Hooke's atom, between two solvable couplings

Two electrons in ℝ³ have H = ½(p₁² + p₂² + r₁² + r₂²) + V in oscillator units, with V = 5/r at distance r. In atomic units that is ω = 1/25. E is the lowest level with relative angular momentum 4 (a singlet) and an unexcited centre of mass.

Bounds are rounded outwards (lower ones down, upper ones up), and λ's fraction of the way between the solvable couplings is rounded down. Relative errors come from the printed numbers.

Write the state as f(r) times the free r⁴ exp(−r²/4). On f, H = 7 + K + V, and means ⟨…⟩ have the weight r¹⁰ exp(−r²/2). Here Krᵏ = k rᵏ − k(k + 9) rᵏ⁻². With V = λ/r and ε = E − 7, f = Σcₖrᵏ needs k(k + 9)cₖ = λcₖ₋₁ + (k − 2 − ε)cₖ₋₂, with c₀ = 1.

To end at degree 1 the series needs ε = 1, and then c₁ = (1/10)λ and c₂ = −1/22 + (1/220)λ². The largest zero of c₂, λ² = 10, λ ≈ 3.16228, gives the nodeless ground state f ≈ 1 + 0.3162r.

To end at degree 2 the series needs ε = 2, and then c₁ = (1/10)λ, c₂ = −1/11 + (1/220)λ² and c₃ = −(7/1320)λ + (1/7920)λ³. The largest zero of c₃, λ² = 42, λ ≈ 6.48074, gives likewise f ≈ 1 + 0.6481r + 0.1000r².

ε(λ) is concave, being a minimum of linear functions, and λ = 5 lies at least 0.55378 of the way from 3.16228 to 6.48074, so ε ≥ 1 + 0.55378 ≥ 1.5537. The two exact states, used as trial states, give the tangents 1 + 1.83772 × 0.30861 ≤ 1.5672 and 2 − 1.48074 × 0.29442 ≤ 1.5641, whose slopes are their means of 1/r. The chord can be rescaled. Give the first problem 0.46 of the relative kinetic energy and 0.397 of the trap, and the second the rest. They use 3.16228(0.46³ × 0.397)^¼ + 6.48074(0.54³ × 0.603)^¼ ≈ 4.9995 of λ, so ε ≥ (13/2)√(0.46 × 0.397) + (15/2)√(0.54 × 0.603) − 11/2 ≥ 1.5574.

At λ = 5 itself, take ε = 1.468, the best from a scan, and stop at degree 2, working with exact coefficients and rounding only for display:
f ≈ 1 + 0.5r + 0.046909r²
(K + V − 1.468)f ≈ 0.0005455r + 0.02496r².
Both are positive, so Barta gives ε ≥ 1.468.
With 2.5 and degree 1:
f ≈ 1 + 0.5r
(K + V − 2.5)f ≈ −0.7500r.
Their signs differ everywhere, so the mean energy is lower and ε ≤ 2.5.

⟨Krᵏ⟩ = 0 and ⟨r⟩ = μ = (256/63)√(2/π) ≈ 3.242198 give ⟨r²⟩ = 11, ⟨r³⟩ = 12μ and ⟨r⁴⟩ = 143. So Barta's unrounded f has ⟨f²⟩ ≈ 10.164, mean 1.468 + 0.0918095 and variance 0.0004377. The series ends at degree 3 with one change of sign at λ ≈ 3.301, where the second level is therefore at least 3, and it rises with λ, so Temple subtracts 0.0004377/(3 − 1.5598095).

Against the estimate ε ≈ 1.55958644 from 14 powers:
method | ε | relative error
chord | ≥ 1.5537 | 0.38%
rescaled chord | ≥ 1.5574 | 0.14%
series of degree 2 | ≥ 1.468 | 5.9%
Temple | ≥ 1.559505 | 0.0052%
better tangent | ≤ 1.5641 | 0.29%
series of degree 1 | ≤ 2.5 | 60%
mean of Barta's f | ≤ 1.55981 | 0.014%
Hence 8.559505 ≤ E ≤ 8.55981.